# Anderson's bound from overlapping clusters, with boundary terms: 8 electrons in 6 orbitals of diazomethane

Diazomethane (CH₂N₂, SMILES C=[N+]=[N-], with its heavy atoms numbered from the left). Bond lengths in Å: C–N2 1.25; N2–N3 1.13; C–H4 1.07. We keep 8 electrons in 6 atom-centred combinations of RHF/6-31G* orbitals, and freeze the other 14. They are 1 = sp(N3), 2 = sp(C→H4), 3 = s(H4), 4 = p(N2), 5 = p(N3), 6 = p(C). Only the Coulomb integrals (pp|qq) and the larger exchange integrals (pq|pq) are kept, and the mean field of the others is included in h. Off-diagonal elements of h that are smaller than 30 millihartree are dropped.

H = Σ h_pq E_pq + ½ Σ (pq|rs) (E_pq E_rs − δ_qr E_ps), where E_pq = a†_p↑ a_q↑ + a†_p↓ a_q↓. It is defined by these rounded integrals, in units of 10 millihartree, with h_pq = h_qp and (pq|rs) = (qp|rs) = (rs|pq). Any others are zero.
h11 = −338, h22 = −287, h33 = −221, h44 = −307, h55 = −318, h66 = −265, h23 = −43, h45 = −21, h46 = −17, h56 = 4
(11|11) = 76, (11|22) = 19, (11|33) = 15, (11|44) = 33, (11|55) = 66, (11|66) = 19, (22|22) = 82, (22|33) = 51, (22|44) = 35, (22|55) = 21, (22|66) = 60, (33|33) = 81, (33|44) = 25, (33|55) = 17, (33|66) = 37, (44|44) = 78, (44|55) = 40, (44|66) = 36, (55|55) = 72, (55|66) = 21, (66|66) = 59
(15|15) = 10, (26|26) = 7

Proved bounds are rounded outwards, and the gaps between them come from the printed numbers. Means, estimates and other approximate numbers below are rounded one at a time, so a list of them can miss its exact total in the last digit, and one that shows as zero may just be small. The bounds and gains that are used to compare choices come from unrounded coefficients, so a proof with rounded ones can differ from them. Choices that are combined are tuned again together, so their gains do not simply add.

The aim is to bound the lowest energy E of 8 electrons from below. If H is a sum of terms H_c on small clusters, and each has the lowest level e_c, then every H_c − e_c is a sum of squares, and E ≥ Σ e_c. Let z1 = E_11 − 1 be the excess of electrons in orbital 1, S1 its spin, T12 = E_12 + E_21 a hop and P12 = (E_12² + E_21²)/2 a pair hop, and so on.

## A trial state

For an upper bound use a Gutzwiller state ψ. Start from the determinant with these molecular orbitals, given as unnormalized combinations of orbitals 1 to 6:
two electrons in each of (1, 0, 0, 0, 0, 0), (0, 20, 17, 0, 0, 0), (0, 0, 0, 8, 20, −5) and (0, 0, 0, 11, −1, 20)
Expand it in occupations of the original orbitals, and multiply each term by g_p for every doubly occupied p, with g = (0.7, 0.8, 0.85, 0.9, 0.55, 0.5).
Summing exactly over its determinants gives ⟨z⟩ ≈ (1.00, 0.11, −0.11, 0.21, 0.45, 0.34) and E ≤ −1508.75.

## Making H short-ranged

Choose a few clusters so that every hop and exchange integral lies in one, preferring those whose couplings are strong and share an orbital: A = {1, 4, 5, 6} and B = {2, 3, 4, 6}. We allow at most three clusters of four orbitals, and stop sooner if an extra one would add little in that respect.
In terms of the z, H has the constant −1249.5, the linear terms −153 z1 − 63.5 z2 − 35.5 z3 − 99 z4 − 122 z5 − 66 z6, and the repulsion ½ Σ J_pq z_p z_q, with J_pq = (pp|qq) − ½ (pq|pq) for p ≠ q and J_pp = (pp|pp). An exchange integral also contributes (pq|pq)(P_pq − 2 S_p·S_q). The repulsion reaches beyond the clusters, so split it into a part that fits inside them and a long-ranged part W(z) that is a sum of squares when the charges add up to zero. The more is kept inside, the less is lost with W. Tuned numerically for clusters that share each term equally, and rounded, the part inside is
11.8 z1² + 13.5 z2² + 17 z3² + 3.9 z4² + 31 z5² + 18.8 z6² − 10.6 z1 z4 + 47.5 z1 z5 − 16.3 z2 z4 + 29.5 z2 z6 − 22.3 z3 z4 + 14 z3 z6 − 9.7 z4 z6 + 5.5 z5 z6
Exact elimination shows that the rest, W, is nonnegative for charges that add up to zero. So W(z − m) ≥ 0 for m = (1, 0.1, −0.1, 0.2, 0.5, 0.3), which is near ⟨z⟩ and has the same sum as z. Dropping that square leaves W(z) − W(z − m), which has at most a constant and terms that are linear in z. Since Σ z = 2, we can also take a tuned chemical potential μ = 4 from every linear term and put it in the constant, which matters because the number of electrons in a cluster is not fixed. Then
H ≥ −1302.354 − 83.03 z1 − 19.24 z2 + 0.76 z3 − 11.25 z4 − 94.45 z5 − 27.29 z6 + 11.8 z1² + 13.5 z2² + 17 z3² + 3.9 z4² + 31 z5² + 18.8 z6² − 10.6 z1 z4 + 47.5 z1 z5 − 16.3 z2 z4 + 29.5 z2 z6 − 22.3 z3 z4 + 14 z3 z6 − 9.7 z4 z6 + 5.5 z5 z6 − 20 S1·S5 + 10 P15 − 43 T23 − 14 S2·S6 + 7 P26 − 21 T45 − 17 T46 + 4 T56

## Equal shares

Divide each term about equally among the clusters that contain it:
HA = −83.03 z1 − 5.6 z4 − 94.45 z5 − 13.6 z6 + 11.8 z1² + 1.9 z4² + 31 z5² + 9.4 z6² − 10.6 z1 z4 + 47.5 z1 z5 − 20 S1·S5 + 10 P15 − 21 T45 − 4.8 z4 z6 − 8.5 T46 + 5.5 z5 z6 + 4 T56
HB = −19.24 z2 + 0.76 z3 − 5.65 z4 − 13.69 z6 + 13.5 z2² + 17 z3² + 2 z4² + 9.4 z6² − 43 T23 − 16.3 z2 z4 + 29.5 z2 z6 − 14 S2·S6 + 7 P26 − 22.3 z3 z4 + 14 z3 z6 − 4.9 z4 z6 − 8.5 T46

| cluster | lowest level, rounded down, with its three best numbers of electrons |
| --- | --- |
| A | −108.73 with 5 (doublet); −121.77 with 6 (singlet); −116.53 with 7 (doublet) |
| B | −85.13 with 4 (singlet); −85.17 with 5 (doublet); −85.22 with 6 (singlet) |

So E ≥ −1302.354 − 121.77 − 85.22 = −1509.344.

## Where the clusters disagree

The bound can be low because we dropped a square, or because the separate ground states of the clusters fail to fit together into one state of all the electrons. To fit, they must at least agree about the orbitals that they share. We compare seven types of operator on those orbitals: charges, squared charges, products of charges, hops, spin couplings, pair hops and hops times charges, by which we mean (z_p + z_q) T_pq. Here are the means in those ground states, for up to three operators of each type, on which they differ most.

| operator | in each cluster | in ψ |
| --- | --- | --- |
| z4 | 0.20 in A, 1.00 in B | 0.21 |
| z6 | 0.34 in A, 0.99 in B | 0.34 |
| z4² | 0.46 in A, 1.00 in B | 0.45 |
| z6² | 0.44 in A, 1.00 in B | 0.43 |
| z4 z6 | −0.15 in A, 0.99 in B | −0.13 |
| T46 | 1.40 in A, 0.00 in B | 1.37 |
| S4·S6 | −0.24 in A, 0.00 in B | −0.24 |
| P46 | 0.16 in A, 0.00 in B | 0.14 |
| (z4 + z6) T46 | 0.48 in A, 0.00 in B | 0.49 |

Adding x times an operator to one cluster and taking it from another leaves the sum unchanged. To first order it raises the bound by x times the difference of the means, so it should be added where its mean is larger. But that holds only until another level of a cluster becomes its lowest, which can be almost at once, as tuning μ tends to leave two levels nearly tied. So the means are only a guide. Even operators that aren't in H can be moved.

Here is the bound when some types of operator may be moved in the best way, with μ and the split of the repulsion tuned again each time (computed, not proved). With exactly equal shares it is about −1509.17, and all the types together would give about −1509.11. To find which of them matter, add them one at a time, best first. Stop at four, or once all the rest would gain less than 1 millihartree or 8% of the remaining gap to the upper bound. Besides rounding, two things can make a proof fall short of these bounds: its tuning favours small coefficients, and leaves W a safety margin.

Here moving operators gains too little, so keep the equal shares.

The lower bound is at most 0.60 below the upper bound. Evaluating each nonnegative part in ψ shows where that slack lies.

| part | slack |
| --- | --- |
| the dropped square W(z − m) | 0.06 |
| cluster A, above its lowest level | 0.06 |
| cluster B, above its lowest level | 0.47 |
| rounding of the total and of the rows above | 0.01 |

## Result

So, rounding outwards, −1509.35 ≤ E ≤ −1508.75 is proved for this Hamiltonian. The window is 0.60 wide (about 6.0 millihartree). Diagonalizing in floating point gives E ≈ −1509.08, which isn't part of the proof.

# The same method for 3 electrons in 6 orbitals of the radical [BeH][GeH][BeH]

The radical Be₂GeH₃ (SMILES [BeH][GeH][BeH], with its heavy atoms numbered from the left). It lies in the yz plane. Bond lengths in Å: Be1–Ge 2.11. We keep 3 electrons in 6 atom-centred combinations of ROHF/def2-SVP orbitals of the doublet, and freeze the other 40. They are 1 = sp(Be1→Ge), 2 = sp(Ge→Be1), 3 = px(Ge), 4 = p(Be1), 5 = px(Be1), 6 = px(Be3). Only the Coulomb integrals (pp|qq) and the larger exchange integrals (pq|pq) are kept, and the mean field of the others is included in h. Off-diagonal elements of h that are smaller than 40 millihartree are dropped.

H = Σ h_pq E_pq + ½ Σ (pq|rs) (E_pq E_rs − δ_qr E_ps), where E_pq = a†_p↑ a_q↑ + a†_p↓ a_q↓. It is defined by these rounded integrals, in units of 5 millihartree, with h_pq = h_qp and (pq|rs) = (qp|rs) = (rs|pq). Any others are zero.
h11 = −156, h22 = −207, h33 = −169, h44 = −129, h55 = −134, h66 = −85, h12 = −59, h35 = −15, h36 = −15
(11|11) = 96, (11|22) = 69, (11|33) = 51, (11|44) = 73, (11|55) = 74, (11|66) = 28, (22|22) = 105, (22|33) = 73, (22|44) = 51, (22|55) = 51, (22|66) = 37, (33|33) = 73, (33|44) = 41, (33|55) = 41, (33|66) = 41, (44|44) = 74, (44|55) = 66, (44|66) = 24, (55|55) = 75, (55|66) = 24, (66|66) = 75
(14|14) = 10, (15|15) = 11, (23|23) = 9

The aim is to bound the lowest energy E of 3 electrons from below.

## A trial state

For an upper bound use a Gutzwiller state ψ. Start from the determinant with these molecular orbitals, given as unnormalized combinations of orbitals 1 to 6:
two electrons in (4, 5, 0, 0, 0, 0)
one up electron in (0, 0, 5, 0, 2, 2)
Expand it in occupations of the original orbitals, and multiply each term by g_p for every doubly occupied p, with g = (0.9, 0.9, 1, 1, 1, 1).
Summing exactly over its determinants gives ⟨z⟩ ≈ (−0.20, 0.20, −0.24, −1.00, −0.88, −0.88) and E ≤ −460.84.

## Making H short-ranged

Choose a few clusters so that every hop and exchange integral lies in one, preferring those whose couplings are strong and share an orbital: A = {1, 2, 3}, B = {1, 2, 4}, C = {1, 2, 5} and D = {3, 5, 6}. We allow at most four clusters of three orbitals, and stop sooner if an extra one would add little in that respect.
In terms of the z, H has the constant −151, the linear terms 176.5 z1 + 122 z2 + 110 z3 + 158 z4 + 154 z5 + 106.5 z6, and the repulsion ½ Σ J_pq z_p z_q, with J_pq = (pp|qq) − ½ (pq|pq) for p ≠ q and J_pp = (pp|pp). An exchange integral also contributes (pq|pq)(P_pq − 2 S_p·S_q). The repulsion reaches beyond the clusters, so split it into a part that fits inside them and a long-ranged part W(z) that is a sum of squares when the charges add up to zero. Tuned numerically for clusters that share each term equally, and rounded, the part inside is
6.5 z1² + 16.9 z2² + 8.9 z3² − 10.2 z4² + 5.8 z5² + 15.5 z6² − 5.5 z1 z2 + 4.8 z1 z3 − 16.6 z1 z4 + 1.7 z1 z5 + 16.1 z2 z3 − 21.3 z2 z4 − 14.8 z2 z5 − 12.9 z3 z5 − 6.7 z3 z6 − 17.7 z5 z6
Exact elimination shows that the rest, W, is nonnegative for charges that add up to zero. So W(z − m) ≥ 0 for m = (−0.2, 0.2, −0.2, −1, −0.9, −0.9), which is near ⟨z⟩ and has the same sum as z. Dropping that square leaves W(z) − W(z − m), which has at most a constant and terms that are linear in z. Since Σ z = −3, we can also take a tuned chemical potential μ = −29.7 from every linear term and put it in the constant, which matters because the number of electrons in a cluster is not fixed. Then
H ≥ −295.842 + 25.34 z1 − 24.26 z2 − 2.54 z3 + 1.64 z4 + 12.13 z5 + 27.33 z6 + 6.5 z1² + 16.9 z2² + 8.9 z3² − 10.2 z4² + 5.8 z5² + 15.5 z6² − 5.5 z1 z2 + 4.8 z1 z3 − 16.6 z1 z4 + 1.7 z1 z5 + 16.1 z2 z3 − 21.3 z2 z4 − 14.8 z2 z5 − 12.9 z3 z5 − 6.7 z3 z6 − 17.7 z5 z6 − 59 T12 − 20 S1·S4 + 10 P14 − 22 S1·S5 + 11 P15 − 18 S2·S3 + 9 P23 − 15 T35 − 15 T36

## Equal shares

Divide each term about equally among the clusters that contain it:
HA = 8.4 z1 − 8.1 z2 − 1.3 z3 + 2.2 z1² + 5.6 z2² + 4.5 z3² − 1.8 z1 z2 − 19.7 T12 + 4.8 z1 z3 + 16.1 z2 z3 − 18 S2·S3 + 9 P23
HB = 8.4 z1 − 8.1 z2 + 1.64 z4 + 2.2 z1² + 5.6 z2² − 10.2 z4² − 1.8 z1 z2 − 19.7 T12 − 16.6 z1 z4 − 20 S1·S4 + 10 P14 − 21.3 z2 z4
HC = 8.54 z1 − 8.06 z2 + 6.1 z5 + 2.1 z1² + 5.7 z2² + 2.9 z5² − 1.9 z1 z2 − 19.6 T12 + 1.7 z1 z5 − 22 S1·S5 + 11 P15 − 14.8 z2 z5
HD = −1.24 z3 + 6.03 z5 + 27.33 z6 + 4.4 z3² + 2.9 z5² + 15.5 z6² − 12.9 z3 z5 − 15 T35 − 6.7 z3 z6 − 15 T36 − 17.7 z5 z6

| cluster | lowest level, rounded down, with its three best numbers of electrons |
| --- | --- |
| A | −38.1 with 2 (singlet); −38.18 with 3 (doublet); −32.58 with 4 (singlet) |
| B | −48.16 with 1 (doublet); −48.25 with 2 (singlet); −48.36 with 4 (singlet) |
| C | −38.27 with 2 (singlet); −38.26 with 3 (doublet); −37.15 with 4 (singlet) |
| D | −46.62 with 0 (singlet); −45.84 with 1 (doublet); −46.65 with 2 (singlet) |

So E ≥ −295.842 − 38.18 − 48.36 − 38.27 − 46.65 = −467.302.

## Where the clusters disagree

The bound can be low because we dropped a square, or because the separate ground states of the clusters fail to fit together into one state of all the electrons. Here are the means in those ground states, for up to three operators of each type, on which they differ most.

| operator | in each cluster | in ψ |
| --- | --- | --- |
| z1 | −0.30 in A, −0.40 in B, 0.01 in C | −0.20 |
| z2 | 0.30 in A, 0.41 in B, −0.02 in C | 0.20 |
| z5 | −0.99 in C, −0.51 in D | −0.88 |
| z1² | 0.49 in A, 0.55 in B, 0.45 in C | 0.47 |
| z3² | 0.00 in A, 0.47 in D | 0.24 |
| z5² | 1.00 in C, 0.57 in D | 0.88 |
| z1 z2 | −0.49 in A, −0.54 in B, −0.44 in C | −0.47 |
| T12 | 1.86 in A, 1.80 in B, 1.97 in C | 1.95 |
| S1·S2 | −0.37 in A, −0.33 in B, −0.41 in C | −0.40 |
| P12 | 0.38 in A, 0.36 in B, 0.44 in C | 0.43 |

Here is the bound when some types of operator may be moved in the best way, with μ and the split of the repulsion tuned again each time (computed, not proved). With exactly equal shares it is about −467.06, and all the types together would give about −462.13.

Alone: charges, −462.80; squared charges, −465.63; products of charges, −466.90; hops, −465.01; spin couplings, −465.97; pair hops, −466.66; hops times charges, −467.01. Take the charges.

Adding next: squared charges, −462.69; products of charges, −462.78; hops, −462.67; spin couplings, −462.78; pair hops, −462.79; hops times charges, −462.80. Take the hops.

Adding next: squared charges, −462.28; products of charges, −462.38; spin couplings, −462.49; pair hops, −462.51; hops times charges, −462.67. Take the squared charges.

## A second bound

Tuned again for that choice, and rounded, the part inside is
18 z1² + 13.5 z2² + 21.5 z3² + 11 z4² − 2.5 z5² + 39.5 z6² + 6 z1 z3 + 12 z1 z4 − 1.5 z1 z5 + 14.5 z2 z3 − 14 z2 z4 − 28 z2 z5 − 14 z3 z5 + 28 z3 z6 − 14 z5 z6
Exact elimination shows that the new W is also nonnegative for charges that add up to zero. With the same m, and μ = −41.8,
H ≥ −209.8 + 66.9 z1 − 14.6 z2 + 45.4 z3 + 60.4 z4 + 14.4 z5 + 92.9 z6 + 18 z1² + 13.5 z2² + 21.5 z3² + 11 z4² − 2.5 z5² + 39.5 z6² + 6 z1 z3 + 12 z1 z4 − 1.5 z1 z5 + 14.5 z2 z3 − 14 z2 z4 − 28 z2 z5 − 14 z3 z5 + 28 z3 z6 − 14 z5 z6 − 59 T12 − 20 S1·S4 + 10 P14 − 22 S1·S5 + 11 P15 − 18 S2·S3 + 9 P23 − 15 T35 − 15 T36

Letting the charges, hops and squared charges move, and rounding, gives
HA = 18.5 z1 + 4.2 z2 + 17.2 z3 + 7.1 z1² + 7.1 z2² + 19.3 z3² − 29.6 T12 + 6 z1 z3 + 14.5 z2 z3 − 18 S2·S3 + 9 P23
HB = 12.6 z1 − 13.9 z2 + 60.4 z4 + 0.5 z1² + 11 z4² − 0.1 T12 + 12 z1 z4 − 20 S1·S4 + 10 P14 − 14 z2 z4
HC = 35.8 z1 − 4.9 z2 + 12.4 z5 + 10.4 z1² + 6.4 z2² + 3.3 z5² − 29.3 T12 − 1.5 z1 z5 − 22 S1·S5 + 11 P15 − 28 z2 z5
HD = 28.2 z3 + 2 z5 + 92.9 z6 + 2.2 z3² − 5.8 z5² + 39.5 z6² − 14 z3 z5 − 15 T35 + 28 z3 z6 − 15 T36 − 14 z5 z6

| cluster | lowest level, rounded down, with its three best numbers of electrons |
| --- | --- |
| A | −23.62 with 1 (doublet); −54.33 with 2 (singlet); −54.39 with 3 (doublet) |
| B | −49.6 with 0 (singlet); −49.6 with 1 (doublet); −49.65 with 4 (singlet) |
| C | −61.36 with 2 (singlet); −61.44 with 3 (doublet); −61.46 with 4 (singlet) |
| D | −87.2 with 0 (singlet); −87.2 with 1 (doublet); −87.16 with 2 (singlet) |

So E ≥ −209.8 − 54.39 − 49.65 − 61.46 − 87.2 = −462.5.

The lower bound is at most 1.66 below the upper bound.

| part | slack |
| --- | --- |
| the dropped square W(z − m) | 0.00 |
| cluster A, above its lowest level | 0.63 |
| cluster B, above its lowest level | 0.19 |
| cluster C, above its lowest level | 0.80 |
| cluster D, above its lowest level | 0.02 |
| rounding of the total and of the rows above | 0.02 |

## Result

So −462.50 ≤ E ≤ −460.84 is proved for this Hamiltonian. The window is 1.66 wide (about 8.3 millihartree). Diagonalizing in floating point gives E ≈ −461.62, which isn't part of the proof.

# The same method for two As–N π bonds and two lone pairs of AsN at 2.10 Å

AsN, with its nuclei 2.10 Å apart along z. We keep 8 electrons in 6 atom-centred combinations of RHF/def2-TZVP orbitals, and freeze the other 32. They are 1 = s(As), 2 = s(N), 3 = px(As), 4 = px(N), 5 = py(As), 6 = py(N). Only the Coulomb integrals (pp|qq) and the larger exchange integrals (pq|pq) are kept, and the mean field of the others is included in h. Off-diagonal elements of h that are smaller than 40 millihartree are dropped.

H = Σ h_pq E_pq + ½ Σ (pq|rs) (E_pq E_rs − δ_qr E_ps), where E_pq = a†_p↑ a_q↑ + a†_p↓ a_q↓. It is defined by these rounded integrals, in units of 5 millihartree, with h_pq = h_qp and (pq|rs) = (qp|rs) = (rs|pq). Any others are zero.
h11 = −540, h22 = −718, h33 = −460, h44 = −638, h55 = −460, h66 = −638, h34 = −11, h56 = −11
(11|11) = 95, (11|22) = 39, (11|33) = 78, (11|44) = 42, (11|55) = 78, (11|66) = 42, (22|22) = 148, (22|33) = 43, (22|44) = 130, (22|55) = 43, (22|66) = 130, (33|33) = 76, (33|44) = 47, (33|55) = 68, (33|66) = 46, (44|44) = 137, (44|55) = 46, (44|66) = 123, (55|55) = 76, (55|66) = 47, (66|66) = 137
(13|13) = 16, (15|15) = 16, (24|24) = 24, (26|26) = 24, (46|46) = 7

The aim is to bound the lowest energy E of 8 electrons from below.

## A trial state

For an upper bound use a Gutzwiller state ψ. Start from the determinant with these molecular orbitals, given as unnormalized combinations of orbitals 1 to 6:
two electrons in each of (1, 0, 0, 0, 0, 0), (0, 1, 0, 0, 0, 0), (0, 0, 1, 1, 0, 0) and (0, 0, 0, 0, 1, 1)
Expand it in occupations of the original orbitals, and multiply each term by g_p for every doubly occupied p, with g = (1, 1, 0.3, 0.3, 0.3, 0.3).
Summing exactly over its determinants gives ⟨z⟩ ≈ (1.00, 1.00, 0.00, 0.00, 0.00, 0.00) and E ≤ −2861.89.

## Making H short-ranged

Choose a few clusters so that every hop and exchange integral lies in one, preferring those whose couplings are strong and share an orbital: A = {1, 3, 5, 6}, B = {2, 3, 4, 6} and C = {2, 4, 5, 6}. We allow at most three clusters of four orbitals, and stop sooner if an extra one would add little in that respect.
In terms of the z, H has the constant −2495.5, the linear terms −229.5 z1 − 283 z2 − 148 z3 − 197 z4 − 148 z5 − 197 z6, and the repulsion ½ Σ J_pq z_p z_q, with J_pq = (pp|qq) − ½ (pq|pq) for p ≠ q and J_pp = (pp|pp). An exchange integral also contributes (pq|pq)(P_pq − 2 S_p·S_q). The repulsion reaches beyond the clusters, so split it into a part that fits inside them and a long-ranged part W(z) that is a sum of squares when the charges add up to zero. Tuned numerically for clusters that share each term equally, and rounded, the part inside is
−15.6 z1² − 1.6 z2² + 6.6 z3² + 36.9 z4² + 3.4 z5² + 18.6 z6² − 3 z1 z3 − 8.5 z1 z5 + 2.9 z1 z6 − 5.7 z2 z3 + 45.7 z2 z4 − 9 z2 z5 + 12.1 z2 z6 − 7.7 z3 z4 + 2.7 z3 z5 − 13.8 z3 z6 − 9.9 z4 z5 + 42.5 z4 z6 − 15.2 z5 z6
Exact elimination shows that the rest, W, is nonnegative for charges that add up to zero. So W(z − m) ≥ 0 for m = (1, 1, 0, 0, 0, 0), which is near ⟨z⟩ and has the same sum as z. Dropping that square leaves W(z) − W(z − m), which has at most a constant and terms that are linear in z. Since Σ z = 2, we can also take a tuned chemical potential μ = −31.6 from every linear term and put it in the constant, which matters because the number of electrons in a cluster is not fixed. Then
H ≥ −2736.4 − 32.7 z1 − 61.2 z2 + 5.3 z3 − 51.1 z4 + 14.1 z5 − 20.4 z6 − 15.6 z1² − 1.6 z2² + 6.6 z3² + 36.9 z4² + 3.4 z5² + 18.6 z6² − 3 z1 z3 − 8.5 z1 z5 + 2.9 z1 z6 − 5.7 z2 z3 + 45.7 z2 z4 − 9 z2 z5 + 12.1 z2 z6 − 7.7 z3 z4 + 2.7 z3 z5 − 13.8 z3 z6 − 9.9 z4 z5 + 42.5 z4 z6 − 15.2 z5 z6 − 32 S1·S3 + 16 P13 − 32 S1·S5 + 16 P15 − 48 S2·S4 + 24 P24 − 48 S2·S6 + 24 P26 − 11 T34 − 14 S4·S6 + 7 P46 − 11 T56

## Equal shares

Divide each term about equally among the clusters that contain it:
HA = −32.7 z1 + 2.6 z3 + 7 z5 − 6.8 z6 − 15.6 z1² + 3.3 z3² + 1.7 z5² + 6.2 z6² − 3 z1 z3 − 32 S1·S3 + 16 P13 − 8.5 z1 z5 − 32 S1·S5 + 16 P15 + 2.9 z1 z6 + 2.7 z3 z5 − 6.9 z3 z6 − 7.6 z5 z6 − 5.5 T56
HB = −30.6 z2 + 2.7 z3 − 25.6 z4 − 6.8 z6 − 0.8 z2² + 3.3 z3² + 18.4 z4² + 6.2 z6² − 5.7 z2 z3 + 22.9 z2 z4 − 24 S2·S4 + 12 P24 + 6 z2 z6 − 24 S2·S6 + 12 P26 − 7.7 z3 z4 − 11 T34 − 6.9 z3 z6 + 21.3 z4 z6 − 7 S4·S6 + 3.5 P46
HC = −30.6 z2 − 25.5 z4 + 7.1 z5 − 6.8 z6 − 0.8 z2² + 18.5 z4² + 1.7 z5² + 6.2 z6² + 22.8 z2 z4 − 24 S2·S4 + 12 P24 − 9 z2 z5 + 6.1 z2 z6 − 24 S2·S6 + 12 P26 − 9.9 z4 z5 + 21.2 z4 z6 − 7 S4·S6 + 3.5 P46 − 7.6 z5 z6 − 5.5 T56

| cluster | lowest level, rounded down, with its three best numbers of electrons |
| --- | --- |
| A | −54.57 with 5 (doublet); −54.61 with 6 (singlet); −54.7 with 8 (singlet) |
| B | −43.97 with 4 (singlet); −43.97 with 5 (doublet); −44.05 with 6 (singlet) |
| C | −33.94 with 4 (triplet); −38.09 with 5 (doublet); −38 with 6 (singlet) |

So E ≥ −2736.4 − 54.7 − 44.05 − 38.09 = −2873.24.

## Where the clusters disagree

The bound can be low because we dropped a square, or because the separate ground states of the clusters fail to fit together into one state of all the electrons. Here are the means in those ground states, for up to three operators of each type, on which they differ most.

| operator | in each cluster | in ψ |
| --- | --- | --- |
| z3 | 1.00 in A, 0.46 in B | 0.00 |
| z5 | 1.00 in A, 0.05 in C | 0.00 |
| z6 | 1.00 in A, 0.99 in B, −0.04 in C | 0.00 |
| z3² | 1.00 in A, 0.50 in B | 0.08 |
| z5² | 1.00 in A, 0.21 in C | 0.08 |
| z6² | 1.00 in A, 1.00 in B, 0.21 in C | 0.08 |
| P24 | −0.18 in B, 0.00 in C | 0.00 |
| z2 z6 | 0.96 in B, −0.05 in C | 0.00 |
| z3 z6 | 1.00 in A, 0.45 in B | 0.00 |
| S4·S6 | 0.00 in B, 0.16 in C | 0.00 |
| P46 | −0.08 in B, 0.00 in C | 0.00 |
| z5 z6 | 1.00 in A, −0.20 in C | −0.08 |
| T56 | 0.00 in A, 1.53 in C | 1.10 |
| S5·S6 | 0.00 in A, −0.53 in C | −0.69 |
| P56 | 0.00 in A, 0.20 in C | 0.08 |

Here is the bound when some types of operator may be moved in the best way, with μ and the split of the repulsion tuned again each time (computed, not proved). With exactly equal shares it is about −2872.96, and all the types together would give about −2865.12.

Alone: charges, −2866.94; squared charges, −2870.58; products of charges, −2872.36; hops, −2872.88; spin couplings, −2872.65; pair hops, −2872.42; hops times charges, −2872.96. Take the charges.

Adding next: squared charges, −2865.59; products of charges, −2866.64; hops, −2866.94; spin couplings, −2866.53; pair hops, −2866.84; hops times charges, −2866.94. Take the squared charges.

Adding next: products of charges, −2865.40; hops, −2865.21; spin couplings, −2865.33; pair hops, −2865.44; hops times charges, −2865.59. Take the hops.

## A second bound

Tuned again for that choice, and rounded, the part inside is
19.2 z1² + 63.3 z2² + 1.8 z3² + 54.8 z4² + 5.7 z5² + 53.8 z6² + 5.5 z1 z3 + 9.4 z1 z5 − z1 z6 − 3.9 z2 z3 + 93.6 z2 z4 + 92.6 z2 z6 − 2.9 z3 z4 − 0.5 z3 z5 − 4.9 z3 z6 + 91.1 z4 z6
Exact elimination shows that the new W is also nonnegative for charges that add up to zero. With the same m, and μ = −31.3,
H ≥ −2636.1 − 102.6 z1 − 191.3 z2 − 5.3 z3 − 99.3 z4 − 13.1 z5 − 97.3 z6 + 19.2 z1² + 63.3 z2² + 1.8 z3² + 54.8 z4² + 5.7 z5² + 53.8 z6² + 5.5 z1 z3 + 9.4 z1 z5 − z1 z6 − 3.9 z2 z3 + 93.6 z2 z4 + 92.6 z2 z6 − 2.9 z3 z4 − 0.5 z3 z5 − 4.9 z3 z6 + 91.1 z4 z6 − 32 S1·S3 + 16 P13 − 32 S1·S5 + 16 P15 − 48 S2·S4 + 24 P24 − 48 S2·S6 + 24 P26 − 11 T34 − 14 S4·S6 + 7 P46 − 11 T56

Letting the charges, squared charges and hops move, and rounding, gives
HA = −102.6 z1 − 6.1 z3 − 10 z5 + z6 + 19.2 z1² + z3² + 1.1 z5² + 2.1 z6² + 5.5 z1 z3 − 32 S1·S3 + 16 P13 + 9.4 z1 z5 − 32 S1·S5 + 16 P15 − z1 z6 − 0.5 z3 z5 − 2.5 z3 z6 − 0.5 T56
HB = −95.7 z2 + 0.8 z3 − 51.5 z4 − 47.4 z6 + 31.6 z2² + 0.8 z3² + 47.7 z4² + 7.5 z6² − 3.9 z2 z3 + 46.8 z2 z4 − 24 S2·S4 + 12 P24 + 46.3 z2 z6 − 24 S2·S6 + 12 P26 − 2.9 z3 z4 − 11 T34 − 2.4 z3 z6 + 45.5 z4 z6 − 7 S4·S6 + 3.5 P46
HC = −95.6 z2 − 47.8 z4 − 3.1 z5 − 50.9 z6 + 31.7 z2² + 7.1 z4² + 4.6 z5² + 44.2 z6² + 46.8 z2 z4 − 24 S2·S4 + 12 P24 + 46.3 z2 z6 − 24 S2·S6 + 12 P26 + 45.6 z4 z6 − 7 S4·S6 + 3.5 P46 − 10.5 T56

| cluster | lowest level, rounded down, with its three best numbers of electrons |
| --- | --- |
| A | −83.83 with 3 (doublet); −83.81 with 4 (singlet); −83.76 with 5 (doublet) |
| B | −72.85 with 4 (singlet); −72.95 with 5 (doublet); −72.9 with 6 (singlet) |
| C | −72.48 with 4 (singlet); −72.43 with 5 (doublet); −72.43 with 6 (singlet) |

So E ≥ −2636.1 − 83.83 − 72.95 − 72.48 = −2865.36.

The lower bound is at most 3.47 below the upper bound.

| part | slack |
| --- | --- |
| the dropped square W(z − m) | 0.00 |
| cluster A, above its lowest level | 0.23 |
| cluster B, above its lowest level | 1.60 |
| cluster C, above its lowest level | 1.64 |

## Result

So −2865.36 ≤ E ≤ −2861.89 is proved for this Hamiltonian. The window is 3.47 wide (about 17 millihartree). Diagonalizing in floating point gives E ≈ −2865.10, which isn't part of the proof.